Choosing N-representability conditions beyond P, Q and G: 7 electrons in 8 orbitals of the radical cation of molecular silicon dioxide with its O1–Si and Si–O3 bonds stretched to 1.70 Å

O₂Si⁺, the radical cation of molecular silicon dioxide (SMILES O=[Si]=O, with its heavy atoms numbered from the left), with its O1–Si and Si–O3 bonds stretched from 1.51 to 1.70 Å. It lies along z. We keep 7 electrons in 8 localized ROHF/def2-SVP orbitals of the doublet, and freeze the other 22. Filled in the mean field: 1 = σ(Si–O3), 2 = πy(Si–O3), 3 = σ(O1–Si). Half filled: 4 = py(O1). Empty: 5 = py(Si), 6 = px(Si), 7 = σ*(O1–Si), 8 = σ*(Si–O3).

H = Σ h_pq E_pq + ½ Σ (pq|rs)(E_pq E_rs − δ_qr E_ps), where E_pq = a_p†a_q + b_p†b_q, and a and b annihilate up and down electrons. Our bounds are for this finite model, defined by these rounded integrals, with h_pq = h_qp, (pq|rs) = (qp|rs) = (rs|pq) and all others zero. Repulsion integrals under 15 were replaced by their mean field. All energies are in millihartree.
h11 = −3383, h22 = −2994, h33 = −3636, h44 = −2983, h55 = −2445, h66 = −2494, h77 = −2408, h88 = −2745, h13 = 29, h17 = 38, h18 = 280, h24 = 8, h25 = 154, h37 = −175, h38 = 21, h45 = 14, h78 = 153
(11|11) = 602, (11|22) = 525, (11|33) = 259, (11|44) = 208, (11|55) = 370, (11|66) = 364, (11|77) = 309, (11|88) = 529, (22|22) = 657, (22|33) = 203, (22|44) = 170, (22|55) = 341, (22|66) = 314, (22|77) = 253, (22|88) = 522, (33|33) = 788, (33|44) = 652, (33|55) = 327, (33|66) = 336, (33|77) = 531, (33|88) = 264, (44|44) = 775, (44|55) = 282, (44|66) = 286, (44|77) = 463, (44|88) = 220, (55|55) = 364, (55|66) = 327, (55|77) = 325, (55|88) = 349, (66|66) = 361, (66|77) = 329, (66|88) = 344, (77|77) = 425, (77|88) = 295, (88|88) = 518
(12|12) = 45, (15|15) = 29, (16|16) = 29, (17|17) = 20, (18|18) = 147, (25|25) = 75, (28|28) = 27, (34|34) = 67, (37|37) = 117, (38|38) = 21, (45|45) = 27, (47|47) = 23, (56|56) = 18, (57|57) = 23, (58|58) = 37, (67|67) = 23, (68|68) = 36, (78|78) = 28
(11|13) = −26, (11|17) = 36, (11|18) = −93, (11|24) = −19, (11|25) = −52, (11|37) = −32, (11|38) = 38, (11|45) = 23, (11|78) = 58, (22|13) = −31, (22|17) = 18, (22|18) = −159, (22|24) = −33, (22|25) = −141, (22|37) = −19, (22|38) = 41, (22|45) = 24, (22|78) = 61, (33|17) = −39, (33|18) = 48, (33|24) = 20, (33|25) = 33, (33|37) = 132, (33|38) = −80, (33|45) = −54, (33|78) = −78, (44|17) = −32, (44|18) = 36, (44|24) = 23, (44|25) = 24, (44|37) = 157, (44|38) = −76, (44|45) = −101, (44|78) = −73, (55|18) = 15, (55|37) = −25, (55|45) = 15, (66|18) = 19, (66|37) = −20, (77|17) = −18, (77|18) = 32, (77|25) = 22, (77|37) = 52, (77|38) = −32, (77|45) = −23, (77|78) = −40, (88|13) = −24, (88|18) = −123, (88|24) = −20, (88|25) = −75, (88|37) = −17, (88|38) = 35, (88|45) = 18, (88|78) = 48
(12|58) = 30, (13|18) = 24, (13|25) = 15, (15|28) = 19, (15|58) = 26, (16|68) = 27, (18|24) = 16, (18|25) = 85, (18|38) = −18, (18|78) = −32, (25|78) = −20, (34|47) = 22, (34|57) = −21, (37|38) = −39, (37|45) = −43, (37|78) = −22, (38|45) = 17, (38|78) = 17

How cheaply can we bound the energy E of the lowest doublet to within 3? The variational 2-RDM (two-electron reduced density matrix) lower bound, or bootstrap, is a semidefinite program. Its unknowns are the one- and two-body moments (expectation values), and it minimizes ⟨H⟩ under conditions that the true state meets. The moments that it finds, the minimizer, need not be those of any state. They can be taken real, and averaged over spin rotations and the changes of orbitals' signs that leave H unchanged. For an open shell, averaging over rotations makes the program smaller but the bound weaker. We start with the sum rules ⟨N⟩ = 7, ⟨E_pq N⟩ = 7⟨E_pq⟩ and ⟨S²⟩ = ¾, and with ⟨O†O⟩ ≥ 0 for every O that removes two electrons (the P condition), adds two (Q) or moves one (G). At each step we try further conditions, going on to larger ones, up to a limit, if none gains much. We shortlist them by their results, and from that list keep the cheapest that meets the target, or else the cheapest that gains at least half as much as the best.

For orbital 1, say, α1 = a1†a1, β1 = b1†b1, α1′ = 1 − α1, n1 = E11, m1 = 2 − n1, q1 = n1 − 1, S1 is its spin, and z1, s1 and d1 project on zero, single and double occupation. A configuration lists the number of electrons in each orbital. The upper bound comes from a trial state, here the lowest doublet eigenvector, at −15181.01. Its main configurations, with their weights rounded down, are 22210000 86.1%, 21211000 3.9%, 11211001 2.8%, 21220000 2.4%, 20212000 1.1%, 02210002 0.87%. Numbers are computed in floating point unless they are called proved. Proved bounds are rounded outwards. Unproved energies and gains can be off by 1 in their last digit, as we round them so that they add up. Working uses the printed numbers, an expectation value given without working uses the unrounded moments, and a 0 may be a small number rounded.

Step 1. P, Q and G give −15202.53, which leaves a gap of 21.52. We show a few of the moments, rounded, in units of 10⁻³. We mostly pick ones that differ a lot from the trial state's, or that a test below depends on.
moment | meaning | trial state | minimizer
d5 | py(Si) doubly occupied | 14 | 27
m2 | holes in πy(Si–O3) | 135 | 261
q4 | excess electrons in py(O1) | 31 | 88
q4n5 | excess electrons in py(O1) times electrons in py(Si) | −1 | −27
S4·S5 | spin correlation of py(O1) and py(Si) | −21 | −80
E54 | an electron from py(O1) to py(Si) | 62 | 146
E81 | an electron from σ(Si–O3) to σ*(Si–O3) | −119 | −146
Against the trial state, the minimizer changes the terms of H that move no electrons by +55.8. Among the others, it saves most on moving an electron from py(O1) to py(Si) (−20.2), then an electron from σ(Si–O3) to σ*(Si–O3) (−7.3), then an electron from σ(O1–Si) to σ*(O1–Si) (−6.4).

To find the numbered tests, we scan thousands of simple inequalities at the minimizer, and pick a few that it breaks, favouring short ones with a large estimated gain. For contrast, we sometimes add one that it meets.

(1) X = α4 + β4 + α5 − 1 takes integer values, so X(X − 1) ≥ 0.
⟨½X(X − 1)⟩ = ⟨1 − α4 − β4 − α5 + α4β4 + α4α5 + β4α5⟩ = 1000 − 544 − 544 − 69 + 90 + 1 + 55 = −11, which is impossible. The trial state gives 1.7.

(2) The spin of py(Si) can't pair fully with πy(Si–O3) and py(O1) at once. They have spin j ≤ 1, and its product with a spin ½ is at least −(j + 1)/2. So S5·(S2 + S4) ≥ −s5.
⟨s5 + S2·S5 + S4·S5⟩ = 84 + (−44) + (−80) = −40, which is impossible. The trial state gives 11.1.

Erdahl's T1 condition is ⟨O†O + OO†⟩ ≥ 0 for any sum O of products of three annihilators. The three-body terms cancel. T2 is like T1, but for products of a creator followed by two annihilators. Braces limit O to some orbitals. Three sets in braces give the orbitals for each of O's three factors. Doublet or quartet limits O to that spin. We can ask that a few orbitals have a positive reduced density matrix, with only the electron numbers and spins that the other orbitals can complete. Its higher moments are new unknowns, shared with any other condition on those orbitals.
A condition's cost is its number of Lagrange multipliers: one for an equation or inequality, and r(r + 1)/2 for each spin block with r rows, which makes 6304 for P, Q and G. Its least eigenvalue is that of its matrix at the current minimizer, in the moments' units, with a row for each distinct product of operators. Its gain is the rise in the bound when we add it and solve again. A density matrix has a row for each allowed state. Higher moments are chosen to make the least eigenvalue as large as possible, even where kept conditions share them.
To search for good orbitals for a type of condition, we estimate the gains of many choices, solve with up to three of the most promising, and list the best. Other candidates may just take the orbitals of a numbered test. In all we solve with 11 conditions, and list 7.
condition | cost | least eigenvalue | gain
(1) alone | 1 | – | 0.58
density matrix of {4,5} | 15 | −3.1 | 0.81
density matrix of {2,4,5} | 105 | −1.5 | 2.62
T1 on {2,4}{2,5,8}{1,2,4,5} | 423 | −17 | 3.73
T2 on {2,4,5} | 423 | −22 | 0.93
T2 on {1,2,3,5,7,8}†{2,4}{2,4,5} | 1347 | −20 | 3.36
doublet T1 on {2,4,5}{2,4,8}{1,3,4,7} | 1378 | −16 | 4.63
We keep the density matrix of {2,4,5}, and the gap falls to 18.90.

Step 2.
moment | meaning | trial state | minimizer
m2 | holes in πy(Si–O3) | 135 | 231
z1 | σ(Si–O3) empty | 10 | 18
m3n8 | holes in σ(O1–Si) times electrons in σ*(Si–O3) | 9 | 31
S4·S5 | spin correlation of py(O1) and py(Si) | −21 | −54
E54 | an electron from py(O1) to py(Si) | 62 | 122

(3) W = 3 S1·S8 − 5 S1·S5 vanishes unless σ(Si–O3) has an unpaired electron. If only orbital 8 has one too, W ≥ −9/4, and if only 5 has, W ≥ −5/4. If both have, W is −½ in the quartet and −3 or 4 in the doublets. So W ≥ −3 s1.
⟨3 s1 + 3 S1·S8 − 5 S1·S5⟩ = 3(37) + 3(−27) − 5(13) = −35, which is impossible. The trial state gives 10. Mixing in 35/45 ≈ 78% of the trial state would repair it, so alone it can close at most that much of the gap.

(4) X = α7 + α8 − α3′ takes integer values, so X(X − 1) ≥ 0.
⟨½X(X − 1)⟩ = ⟨α3′ − α3′α7 − α3′α8 + α7α8⟩ = 16 − 12 − 10 + 1 = −5, which is impossible. The trial state gives 0.4.

We solve with 19 conditions, and list 12. From a long list like this one we also drop some at random, but never the best of all.
condition | cost | least eigenvalue | gain
(4) alone | 1 | – | 0.84
(3) alone | 1 | – | 0.32
density matrix of {1,2,8} | 105 | −0.85 | 1.09
(3) for every choice of orbitals | 336 | – | 0.36
density matrices of {1,2,8}, {1,5,8}, {3,4,7} and {3,7,8} | 420 | −0.85 | 3.06
T2 on {1,2,8} | 423 | −7.0 | 0.45
T2 on {1,8}†{1,3,8}{2,4,5} | 837 | −10 | 1.59
doublet T1 on {2,4}{5,7,8}{1,2,3,4,8} | 1081 | −12 | 1.94
doublet T1 on {2,4,5}{2,4,8}{1,3,4,7} | 1378 | −13 | 2.45
quartet T2 on {1,2,3,4,5,7,8}†{1,3,5,8}{3,5,7,8} | 2485 | −7.5 | 3.70
T1 on {1,2,3,5,7,8} | 2695 | −13 | 5.00
T1 on {2,4,8}{1,3,4,7,8}{2,4,5,7,8} | 3332 | −13 | 7.20
We keep quartet T2 on {1,2,3,4,5,7,8}†{1,3,5,8}{3,5,7,8}, and the gap falls to 15.20.

Step 3. The unit is now 10⁻⁴.
moment | meaning | trial state | minimizer
m2 | holes in πy(Si–O3) | 1354 | 2135
q4 | excess electrons in py(O1) | 309 | 614
m1q4 | holes in σ(Si–O3) times excess electrons in py(O1) | 54 | −110
S4·S5 | spin correlation of py(O1) and py(Si) | −205 | −458
E54 | an electron from py(O1) to py(Si) | 616 | 1138

(5) This tests the amplitude for moving two electrons from σ(Si–O3) and πy(Si–O3) to py(O1) and σ*(Si–O3) with the T2 operators u = b1†a4b4, v = b7†a4b4, w = b8†a2b4 and x = b8†b2a4, writing (u,v) for ⟨u†v + vu†⟩.
(u,u) = ⟨β1′α4β4 + β1α4′β4′⟩ = ⟨1 − β1′ − α4 − β4 + β1′α4 + β1′β4 + α4β4⟩ = 10000 − 347 − 5307 − 5307 + 160 + 132 + 660 = −9, which is already impossible
(v,v) = ⟨α4β4β7′ + α4′β4′β7⟩ = ⟨β7 + α4β4 − α4β7 − β4β7⟩ = 130 + 660 − 72 − 64 = 654
(w,w) = ⟨α2β4β8′ + α2′β4′β8⟩ = ⟨β4 − α2′β4 + α2′β8 − β4β8⟩ = 5307 − 668 + 286 − 233 = 4692
(x,x) = ⟨β2α4β8′ + β2′α4′β8⟩ = ⟨α4 − β2′α4 + β2′β8 − α4β8⟩ = 5307 − 668 + 208 − 193 = 4654
(u,v) = ⟨b7†b1 − b7†b1α4 − b7†b1β4⟩ = 19 − 67 − 19 = −67
(u,w) = ⟨−a4†b8†b1a2⟩ = 238
(u,x) = ⟨−b4†b8†b2b1⟩ = −312
(v,w) = ⟨−a4†b8†b7a2⟩ = 2
(v,x) = ⟨b4†b8†b7b2⟩ = −3
(w,x) = ⟨−a2†b4†b2a4⟩ = −1
For O = 16u + 2v − w + x, (O,O) = 256(−9) + 4(654) + 4692 + 4654 + 64(−67) − 32(238) + 32(−312) − 4(2) + 4(−3) − 2(−1) = −12248, which is impossible. The trial state gives 6896.

We solve with 7 conditions, and list 6.
condition | cost | least eigenvalue | gain
(5) with any coefficients | 10 | −47 | 0.13
T2 on {1,7,8}†{4}{2,4} | 51 | −68 | 0.25
density matrix of {1,2,5,8} | 944 | −2.7 | 2.42
density matrices of {1,2,5,8} and {3,4,5,7} | 1888 | −2.7 | 3.66
doublet T1 on {2,3,5}{1,2,3,4,5}{2,3,4,5,7,8} | 3003 | −97 | 3.05
T1 on {2,4,8}{1,3,4,7,8}{2,4,5,7,8} | 3332 | −120 | 4.53
We keep the density matrix of {1,2,5,8}, and the gap falls to 12.78.

Step 4.
moment | meaning | trial state | minimizer
m2 | holes in πy(Si–O3) | 1354 | 1907
q4 | excess electrons in py(O1) | 309 | 529
m1q4 | holes in σ(Si–O3) times excess electrons in py(O1) | 54 | −72
S4·S5 | spin correlation of py(O1) and py(Si) | −205 | −379
E54 | an electron from py(O1) to py(Si) | 616 | 1064
Against the trial state, the minimizer changes the terms of H that move no electrons by +33.7. Among the others, it saves most on moving an electron from py(O1) to py(Si) (−7.5), then an electron from σ(O1–Si) to σ*(O1–Si) (−4.7), then an electron from σ(Si–O3) to σ*(Si–O3) (−4.6).

(6) This tests the amplitude for moving an electron from σ(Si–O3) to σ*(Si–O3) with the T2 operators u = b1†a4b4 and v = b8†a4b4.
(u,u) = ⟨β1′α4β4 + β1α4′β4′⟩ = ⟨1 − β1′ − α4 − β4 + β1′α4 + β1′β4 + α4β4⟩ = 10000 − 343 − 5265 − 5265 + 151 + 156 + 569 = 3
(v,v) = ⟨α4β4β8′ + α4′β4′β8⟩ = ⟨β8 + α4β4 − α4β8 − β4β8⟩ = 431 + 569 − 186 − 240 = 574
(u,v) = ⟨b8†b1 − b8†b1α4 − b8†b1β4⟩ = −650 − (−409) − (−370) = 129
For O = 4u − v, (O,O) = 16(3) + 574 − 8(129) = −410, which is impossible. The trial state gives 425. So alone it can close at most 410/835 ≈ 49% of the gap.

We solve with 12 conditions, and list 8.
condition | cost | least eigenvalue | gain
(6) alone | 1 | – | 0.05
density matrix of {1,4,8} | 105 | −2.9 | 0.14
T2 on {1,3,7,8}†{2,4}{4,5} | 484 | −74 | 0.89
doublet T1 on {3,4,5}{1,3,4,5}{4,5,7,8} | 1081 | −67 | 1.19
density matrices of {1,3,4,7} and {3,4,5,7} | 1888 | −1.1 | 1.79
doublet T1 on {1,2,3,4,5,7,8} | 6328 | −96 | 4.19
T1 on {1,2,3,4,5,7,8} | 6958 | −96 | 5.07
T2 on {1,3,4,7,8}†{2,4,5,8}{1,2,4,5,8} | 8535 | −90 | 1.64
We keep doublet T1 on {1,2,3,4,5,7,8}, and the gap falls to 8.59.

Step 5.
moment | meaning | trial state | minimizer
d6 | px(Si) doubly occupied | 4 | 28
m2 | holes in πy(Si–O3) | 1354 | 1746
S4·S5 | spin correlation of py(O1) and py(Si) | −205 | −328
S6·S8 | spin correlation of px(Si) and σ*(Si–O3) | 0 | 9
E54 | an electron from py(O1) to py(Si) | 616 | 884

(7) The spin of σ*(Si–O3) can couple to px(Si) only while that holds one electron, and S6·S8 is −¾ in a singlet and ¼ in a triplet. So S6·S8 ≤ ¼ s6.
⟨¼ s6 − S6·S8⟩ = ¼(6) − 9 = −7.5, which is impossible. The trial state gives 0.

T2′ extends T2 by letting each of its two squares add its own single annihilators, on any of the same orbitals, to O.
We solve with 14 conditions, and list 11.
condition | cost | least eigenvalue | gain
density matrix of {6,8} | 15 | −3.6 | 0.04
(7) for every choice of orbitals | 56 | – | 0.10
density matrix of {1,2,4,8} | 944 | −0.66 | 0.43
T1 on {1,3,8}{3,7,8}{2,3,4,5} | 1609 | −25 | 0.83
density matrices of {1,2,4,8} and {1,4,6,8} | 1888 | −0.66 | 0.67
T2 on {1,2,4,8} | 2380 | −27 | 0.16
T1 on {1,2,3,4,5,7,8} | 6958 | −26 | 0.88
quartet T2 on {1,2,3,4,7,8}†{1,3,4,5,7,8}{2,3,4,5,7,8} | 8001 | −18 | 0.69
all of T1 | 15792 | −26 | 1.17
T2 on {1,2,3,4,7,8} | 27531 | −52 | 0.71
T2′ on {1,2,3,4,7,8}†{1,3,4,5,7}{2,3,4,7,8} | 40485 | −73 | 2.99
We keep T2′ on {1,2,3,4,7,8}†{1,3,4,5,7}{2,3,4,7,8}, and the gap falls to 5.60.

Step 6.
moment | meaning | trial state | minimizer
m2 | holes in πy(Si–O3) | 1354 | 1658
S4·S5 | spin correlation of py(O1) and py(Si) | −205 | −306
S6·S7 | spin correlation of px(Si) and σ*(O1–Si) | 0 | 7
S6·S8 | spin correlation of px(Si) and σ*(Si–O3) | 0 | 9
E54 | an electron from py(O1) to py(Si) | 616 | 827

(8) While px(Si) holds one electron, the other orbitals have spin 0 or 1, to make ½ in all. Then S6·S = ½(S² + S6² − (S − S6)²) is ¾ or −¼. So S6·S ≤ ¾ s6.
⟨S6·S⟩ = ⟨¾ s6 + S1·S6 + S2·S6 + S3·S6 + S4·S6 + S5·S6 + S6·S7 + S6·S8⟩ = ¾(9) + 1 + 1 + 1 + 5 + 6 + 7 + 9 ≈ 37
⟨¾ s6 − S6·S⟩ = ¾(9) − 37 ≈ −30, which is impossible. The trial state gives 0.

(9) Let T = S5 + S7, the spin of py(Si) and σ*(O1–Si), and R = S − T. They must couple to spin ½, so T·S = ½(S² + T² − R²) is 0 if T² = 0, and otherwise has these ranges: T² = ¾, −¼ to ¾; T² = 2, −½ to 1. So T² + 3 T·S ≥ 0.
⟨T²⟩ = ⟨¾ s5 + ¾ s7 + 2 S5·S7⟩ = ¾(765) + ¾(85) + 2(−1) = 635.5
⟨T·R⟩ = ⟨S1·S5 + S2·S5 + S3·S5 + S4·S5 + S5·S6 + S5·S8 + S1·S7 + S2·S7 + S3·S7 + S4·S7 + S6·S7 + S7·S8⟩ = 75 + (−425) + (−2) + (−306) + 6 + (−120) + (−5) + (−2) + (−24) + (−10) + 7 + (−22) = −828
With T·S = T² + T·R, ⟨T² + 3 T·S⟩ = ⟨4 T² + 3 T·R⟩ = 4(635.5) + 3(−828) = 58, so it holds. The trial state gives 276.

condition | cost | least eigenvalue | gain
(8) alone | 1 | – | 0.11
(9) alone | 1 | – | 0.00
(8) for every choice of orbitals | 8 | – | 0.11
T2 on {1,3,6,7,8} | 9150 | −14 | 0.13
doublet T1 | 14196 | −15 | 0.17
all of T1 | 15792 | −15 | 0.20
We keep (8) alone, and the gap falls to 5.49.

Step 7. The unit is now 10⁻⁵.
moment | meaning | trial state | minimizer
d6 | px(Si) doubly occupied | 36 | 214
m2 | holes in πy(Si–O3) | 13540 | 16543
S4·S5 | spin correlation of py(O1) and py(Si) | −2054 | −2991
S6·S8 | spin correlation of px(Si) and σ*(Si–O3) | 0 | 77
E54 | an electron from py(O1) to py(Si) | 6157 | 8196
Against the trial state, the minimizer changes the terms of H that move no electrons by +17.6. Among the others, it saves most on moving an electron from py(O1) to py(Si) (−4.3), then an electron from σ(Si–O3) to σ*(Si–O3) (−3.1), then two electrons from σ(Si–O3) and πy(Si–O3) to py(Si) and σ*(Si–O3) (−2.2).

(10) X = α6 + β8 − β6 takes integer values, so X(X − 1) ≥ 0.
⟨½X(X − 1)⟩ = ⟨β6 − α6β6 + α6β8 − β6β8⟩ = 226 − 214 + 92 − 143 = −39, which is impossible. The trial state gives 0.

We solve with 6 conditions, and list 5.
condition | cost | least eigenvalue | gain
density matrix of {6,8} | 15 | −35 | 0.03
density matrix of {1,6,7,8} | 944 | −3.6 | 0.27
density matrices of {1,5,6,8} and {1,6,7,8} | 1888 | −3.6 | 0.40
doublet T1 | 14196 | −125 | 0.15
all of T1 | 15792 | −125 | 0.18
We keep the density matrix of {1,6,7,8}, and the gap falls to 5.22.

Step 8. The unit is now 10⁻⁴.
moment | meaning | trial state | minimizer
m2 | holes in πy(Si–O3) | 1354 | 1619
q4 | excess electrons in py(O1) | 309 | 431
S4·S5 | spin correlation of py(O1) and py(Si) | −205 | −293
E54 | an electron from py(O1) to py(Si) | 616 | 804
E81 | an electron from σ(Si–O3) to σ*(Si–O3) | −1188 | −1228

We solve with 5 conditions, and list 4.
condition | cost | least eigenvalue | gain
density matrix of {1,2,4,5} | 944 | −0.46 | 0.58
density matrices of {1,5,6,8} and {1,6,7,8} | 1888 | −0.07 | 0.13
T2 on {1,2,4,5,8} | 9150 | −7.8 | 0.05
T2 on {1,2,4,5,8}†{1,2,5,8}{1,2,3,4,5,8} | 15365 | −8.6 | 0.12
We keep the density matrix of {1,2,4,5}, and the gap falls to 4.64.

We stop here, at our limit of eight steps.

These eight additions cost 52236, and fall short of the target. Leaving out each addition in turn would lose 0.00, 0.01, 0.68, 0.96, 2.48, 0.03, 0.25 and 0.58. For comparison, P, Q and G would leave 8.48 with all of T1 at a cost of 15792, or 2.01 with all of T2′ at a cost of 164856.

For the member of the multiplet with Sz = S, which S₊ annihilates, instead of the average over rotations, P, Q and G alone would cost 18200 and leave an energy gap of 13.78.

For the conditions that we kept, the Lagrange multipliers write H as a constant plus terms with nonnegative expectation values (a sum-of-squares certificate, too long to print). Rounding them and the trial state, checking in exact arithmetic and rounding the result outwards proves −15185.66 ≤ E ≤ −15181.01.
Evaluating the certificate in the trial state shows where the remaining gap is, rounded so as to add up: 0.19 in P, 0.21 in Q, 1.17 in G, 0.01 in the density matrix of {2,4,5}, 0.05 in quartet T2 on {1,2,3,4,5,7,8}†{1,3,5,8}{3,5,7,8}, 0.41 in the density matrix of {1,2,5,8}, 0.78 in doublet T1 on {1,2,3,4,5,7,8}, 1.41 in T2′ on {1,2,3,4,7,8}†{1,3,4,5,7}{2,3,4,7,8}, 0.16 in the density matrix of {1,6,7,8} and 0.25 in the density matrix of {1,2,4,5}. The other condition has under 0.01.